21 + 8 + 4 unequal charges on the sphere S⁵ with the long-range repulsion −r

33 classical particles lie on the unit sphere in ℝ⁶: 21 of kind A with charge q = 1, 8 of kind B with charge q = 3 and 4 of kind C with charge q = 6. A pair at chord distance r has the energy qq′ times −r. Enclose the lowest total energy E₀.

Bounds are rounded outwards (lower ones down, upper ones up). Unless stated otherwise, gaps come from the printed bounds, and shares of the gap are rounded so that they add up.

With t = x·y = 1 − r²/2, two unit charges have f(t) = −(2 − 2t)^(1/2). The zonal polynomials of S⁵ are P₁ = t, P₂ = (6t² − 1)/5, P₃ = (8t³ − 3t)/5, P₄ = (80t⁴ − 48t² + 3)/35, … By the addition theorem, Σ_ij z_i z_j P_k(t_ij) ≥ 0 for any weights z.

First take z = q. Then any h = Σ c_k P_k ≤ f with c₁, c₂, … ≥ 0 gives E₀ ≥ [4761c₀ − 237h(1)]/2, as Σq = 69 and Σq² = 237. That is the Delsarte–Yudin problem for M = 1587/79 ≈ 20.089 equal particles. If their low multipoles vanished, a particle's partners would have Σ t^j = M⟨t^j⟩ − 1, with the uniform average ⟨t^j⟩, that is −1, 2.3481, −1, 0.2555, … The best h of degree m touches f at the nodes t of their Gauss or Radau rule, with weights w, and proves 118.5 Σ w f. The table uses the unrounded t and w.
m | t (w) | f(t) | lower bound
1 | −0.052 (19.09) | −1.451 | −3281.7
2 | −1 (2.25), 0.075 (16.83) | −2.000, −1.360 | −3248.3
3 | −0.564 (6), 0.182 (13.09) | −1.769, −1.279 | −3241.05

A single h touches f at the same t for all pairs, whatever their charges. Instead give pairs of the kinds a and b their own h_ab = c_ab + Σ G_k[a, b] P_k ≤ f. If the matrices G_k are positive semidefinite, each multipole term T_k = ½ Σ_ij q_i q_j G_k[a_i, a_j] P_k(t_ij) is nonnegative, and E is a constant plus Σ_pairs qq′(f − h_ab) + Σ T_k. A certificate of degree 3, checked in interval arithmetic, is
h_AA = −1.38327 + 0.746 P₁ + 0.1713 P₂ + 0.0696 P₃
h_AB = −1.38335 + 0.7403 P₁ + 0.1623 P₂ + 0.0521 P₃
h_AC = −1.38518 + 0.7302 P₁ + 0.1456 P₂ + 0.0366 P₃
h_BB = −1.38428 + 0.7348 P₁ + 0.1539 P₂ + 0.0395 P₃
h_BC = −1.38665 + 0.7247 P₁ + 0.138 P₂ + 0.0276 P₃
h_CC = −1.38962 + 0.7148 P₁ + 0.1238 P₂ + 0.0194 P₃
The G_k pass an exact positivity test, with determinants 2.9×10⁻⁹, 5.4×10⁻¹⁰, 2.5×10⁻⁹. The constant is qq′c_ab for each pair, less ½q² Σ_k G_k[a, a] for each particle:
E₀ ≥ 210 × (−1.38327) + 504 × (−1.38335) + 504 × (−1.38518) + 252 × (−1.38428) + 576 × (−1.38665) + 216 × (−1.38962) − 10.5 × 0.9869 − 36 × 0.9282 − 72 × 0.858 = −3239.08635.

Semidefinite programs give the best certificates. The middle columns are the dual optimum's nearest shell with at least 0.05 partners, as t (partners), and are uncertified.
degree | A around A | A around B | A around C | B around B | B around C | C around C | lower bound | seconds
1 | 0.023 (20) | −0.007 (21) | −0.057 (21) | −0.037 (7) | −0.089 (8) | −0.143 (3) | −3280.9 | 0.06
2 | 0.204 (17.94) | 0.153 (18.91) | 0.063 (16.81) | 0.1 (5.54) | 0.006 (7.59) | −0.093 (3) | −3247.30 | 0.1
3 | 0.469 (13.64) | 0.341 (7.04) | 0.085 (19.2) | 0.234 (6.6) | 0.039 (6.74) | −0.091 (2.46) | −3239.040 | 0.1
4 | 0.52 (9.79) | 0.334 (10.69) | 0.134 (14.25) | 0.232 (4.23) | 0.041 (7.8) | −0.073 (2.43) | −3238.502 | 0.2
5 | 0.526 (10.08) | 0.347 (9.45) | 0.137 (11.61) | 0.217 (4.44) | 0.058 (7.87) | −0.055 (2.67) | −3238.372 | 0.3
9 | 0.526 (10.08) | 0.347 (9.45) | 0.137 (11.61) | 0.217 (4.44) | 0.058 (7.87) | −0.055 (2.67) | −3238.372 | 0.5
16 | 0.526 (10.08) | 0.347 (9.45) | 0.137 (11.61) | 0.217 (4.44) | 0.058 (7.87) | −0.055 (2.67) | −3238.372 | 0.7

The best of 800 numerical descents has its nearest pairs in these ranges (up to four in a row).
pairs | t (partners) | energy of all such pairs
A around A | 0.6 to 0.45 (8.57), 0.35 to 0.34 (0.86), 0.16 to 0.01 (3.81), −0.1 to −0.27 (4.86) | −265.685
A around B | 0.46 to 0.28 (9.5), 0.12 to 0.11 (1.13), −0.1 (0.25), −0.21 to −0.34 (6.5) | −699.320
A around C | 0.2 to 0.11 (10.75), −0.34 (0.25), −0.45 to −0.57 (9), −0.81 (1) | −766.148
B around B | 0.24 to 0.17 (4.25), −0.45 to −0.46 (2), −0.58 (0.25), −0.87 (0.5) | −367.208
B around C | 0.08 to 0.05 (7), −0.84 to −0.86 (1) | −827.094
C around C | −0.04 to −0.05 (3) | −312.636
So −3238.372 ≤ E₀ ≤ −3238.091. Relative to the correlation energy (the 117.3 saved over random positions), the gap is 2.5% with a single h of degree 3, and with matrices 36% at degree 1, 7.9% at 2, 0.81% at 3, 0.35% at 4, 0.24% at 5, 0.24% at 9 and 0.24% at 16.

From unrounded values, the last gap comes from T₅ (22%), f − h on AB pairs (21%), T₄ (17%), T₃ (11%) and other terms, each no larger (29% in all). In the degree-16 certificate, the top eigenvectors of G₁, G₂, …, times the charges, weight a C 5.84, 4.74, 2.31, −0.56 times as much as an A, against the charge ratio 6.